Building a superpotential for the logarithmic potential for bottomonium, one function at a time

In the continuum in three dimensions, H = −0.2∇² + V(r), in GeV and GeV⁻¹, for two quarks of mass 5, with V(r) = 0.75 ln r. Bound the lowest level E with ℓ = 2 and with ℓ = 4 by factorizing H. Errors are relative to the kinetic energy.

Bounds are rounded outwards (lower ones down, upper ones up). Errors come from the printed numbers, unless stated otherwise; those marked "under" are worst cases, rounded up.

For ℓ = 2 and any φ(r), let A = d/dr − 3/r + φ. On reduced radial functions H = 0.2A†A + L, where L = V + 0.2(φ′ + 6φ/r − φ²), so E ≥ inf L (Barta), as A†A ≥ 0. If the solution of Au = 0 has a finite norm and energy, it gives the upper bound ⟨L⟩. Maximizing inf L is a convex problem. Of 27 candidate terms, each step adds the one that does best and can be rounded and proved in interval arithmetic, with near ties going to the shorter formula. A few of the others, picked by rank, are compared with it, using unrounded and uncertified optima. The tables give each step's bounds, L at a few radii, and the time to round and prove the lower bound. Errors are measured from the middle of the node count's interval.

1. Alone, a constant leaves an error of 14%. Using 1/(10 + r) instead would make it 1.4 times as large, and using e^(−0.1r) instead would make it 1.5 times as large. With φ = 1.4, L = 1.68/r − 0.392 + 0.75 ln r ≥ 0.962, tightest at r ≈ 2.2. Here u = r³ exp(−1.4r).
2. Adding 1/(2 + r) removes 94% of the error. That gain would be 99.9% as large with e^(−0.5r), 97% with r e^(−0.2r) and under 1% with 1/r. With φ = 2.34 − 4.31/(2 + r), L = 2.808/r − 1.09512 + 0.75 ln r − 5.172/(r(2 + r)) + 4.03416/(2 + r) − 2.85322/(2 + r)² ≥ 1.0111, tightest at r ≈ 2.5. Here u = r³ (2 + r)^(4.31) exp(−2.34r).
3. Adding e^(−0.1r) removes 91% of the error. That gain would be 99.9% as large with r/√(100 + r²), 92% with r/(100 + r²) and 60% with 1/r. With φ = 2.77 − 3.4/(2 + r) − 0.80316e^(−0.1r), L = 3.324/r − 1.53458 + 0.75 ln r − 0.963792e^(−0.1r)/r + 0.90596448e^(−0.1r) − 0.12901319712e^(−0.2r) − 4.08/(r(2 + r)) + 3.7672/(2 + r) − 1.0922976e^(−0.1r)/(2 + r) − 1.632/(2 + r)² ≥ 1.01404, tightest at r ≈ 1.5 and 3.1.
4. Adding 1/(0.5 + r) removes 94% of the error. That gain would be 97% as large with e^(−2r). With φ = 2.834 − 2.59/(2 + r) − 1.0289e^(−0.1r) − 0.20617/(0.5 + r), φ′ = 2.59/(2 + r)² + 0.10289e^(−0.1r) + 0.82468/(1 + 2r)² and L ≥ 1.014305, tightest at r ≈ 1.2 and 2.6.
5. Adding e^(−0.5r) removes 92% of the error. That gain would be 99% as large with r/(4 + r²). With φ = 2.824 − 2.04/(2 + r) − 1.11165e^(−0.1r) − 0.26256/(0.5 + r) − 0.101304e^(−0.5r), φ′ = 2.04/(2 + r)² + 0.111165e^(−0.1r) + 1.05024/(1 + 2r)² + 0.050652e^(−0.5r) and L ≥ 1.0143216, tightest at r ≈ 2.2 and 3.5.

A validated node count gives 1.014323041 < E < 1.014323042, with a kinetic energy near 0.375.
step | lower | error | upper | error | L(0.9) | L(1.7) | L(2.4) | L(3.3) | L(5) | time
1 | 0.962 | 14% | 1.025 | 2.8% | 1.396 | 0.994 | 0.965 | 1.013 | 1.151 | 7 ms
2 | 1.0111 | 0.86% | 1.014396 | 0.019% | 1.0161 | 1.0143 | 1.0112 | 1.0151 | 1.0439 | 50 ms
3 | 1.01404 | 0.075% | 1.0143242 | 0.00031% | 1.01878 | 1.01412 | 1.01419 | 1.01406 | 1.01607 | 0.1 s
4 | 1.014305 | 0.0048% | 1.0143230492 | 2.1×10⁻⁶% | 1.014515 | 1.014324 | 1.014307 | 1.014318 | 1.014314 | 0.2 s
5 | 1.0143216 | 0.00038% | 1.0143230419 | under 3×10⁻⁷% | 1.0143228 | 1.0143222 | 1.0143217 | 1.0143218 | 1.0143678 | 0.3 s

Refitting without one term multiplies the final unrounded error by 3700 (a constant), 130 (1/(2 + r)), 200 (e^(−0.1r)), 65 (1/(0.5 + r)) and 13 (e^(−0.5r)). At step 4 the dual optimum (uncertified), the lowest-energy distribution that these terms can't rule out, puts probabilities 0.18, 0.76 and 0.06 at r ≈ 1.25, 2.56 and 5.11. Its ⟨r⟩ ≈ 2.48 and ⟨V⟩ ≈ 0.639 compare with the true 2.47 and 0.639.

For ℓ = 4, L = V + 0.2(φ′ + 10φ/r − φ²).

1. Alone, a constant leaves an error of 8.6%. Using 1/(10 + r) instead would make it 1.6 times as large, and using e^(−0.1r) instead would make it 1.9 times as large. With φ = 1.4, L = 2.8/r − 0.392 + 0.75 ln r ≥ 1.345, tightest at r ≈ 3.7. Here u = r⁵ exp(−1.4r).
2. Adding 1/(5 + r) removes 99% of the error. That gain would be 99% as large with e^(−0.2r). With φ = 2.674 − 11.579/(5 + r), L = 5.348/r − 1.4300552 + 0.75 ln r − 23.158/(r(5 + r)) + 12.3848984/(5 + r) − 24.4988482/(5 + r)² ≥ 1.37694, tightest at r ≈ 2.8 and 4.8. Here u = r⁵ (5 + r)^(11.579) exp(−2.674r).
3. Adding r/(100 + r²) removes 55% of the error. That gain would be 69% as large with r e^(−0.01r²). With φ = 3.08 − 13.853/(5 + r) − 4.45r/(100 + r²), L = 6.16/r − 1.89728 + 0.75 ln r − 27.706/(r(5 + r)) + 17.066896/(5 + r) − 35.6105218/(5 + r)² − 9.79/(100 + r²) + 5.4824r/(100 + r²) − 24.65834r/((5 + r)(100 + r²)) − 2.1805r²/(100 + r²)² ≥ 1.37707, tightest at r ≈ 2.6 and 4.5.

A validated node count gives 1.377177582 < E < 1.377177583, with a kinetic energy near 0.375.
step | lower | error | upper | error | L(2) | L(2.9) | L(3.9) | L(5) | L(7) | time
1 | 1.345 | 8.6% | 1.3836 | 1.7% | 1.528 | 1.372 | 1.347 | 1.375 | 1.467 | 9 ms
2 | 1.37694 | 0.063% | 1.3771789 | 0.00035% | 1.37896 | 1.37695 | 1.37705 | 1.37696 | 1.37963 | 60 ms
3 | 1.37707 | 0.029% | 1.37717782 | 0.000063% | 1.37771 | 1.37712 | 1.37711 | 1.37712 | 1.37777 | 0.1 s

At step 3 the dual optimum (uncertified), the lowest-energy distribution that these terms can't rule out, puts probabilities 0.292, 0.706 and 0.002 at r ≈ 2.56, 4.46 and 13.5. Its ⟨r⟩ ≈ 3.92 and ⟨V⟩ ≈ 1.00 compare with the true 3.93 and 1.00.

These factorizations alone put the excitation energy between 0.36274 and 0.36286.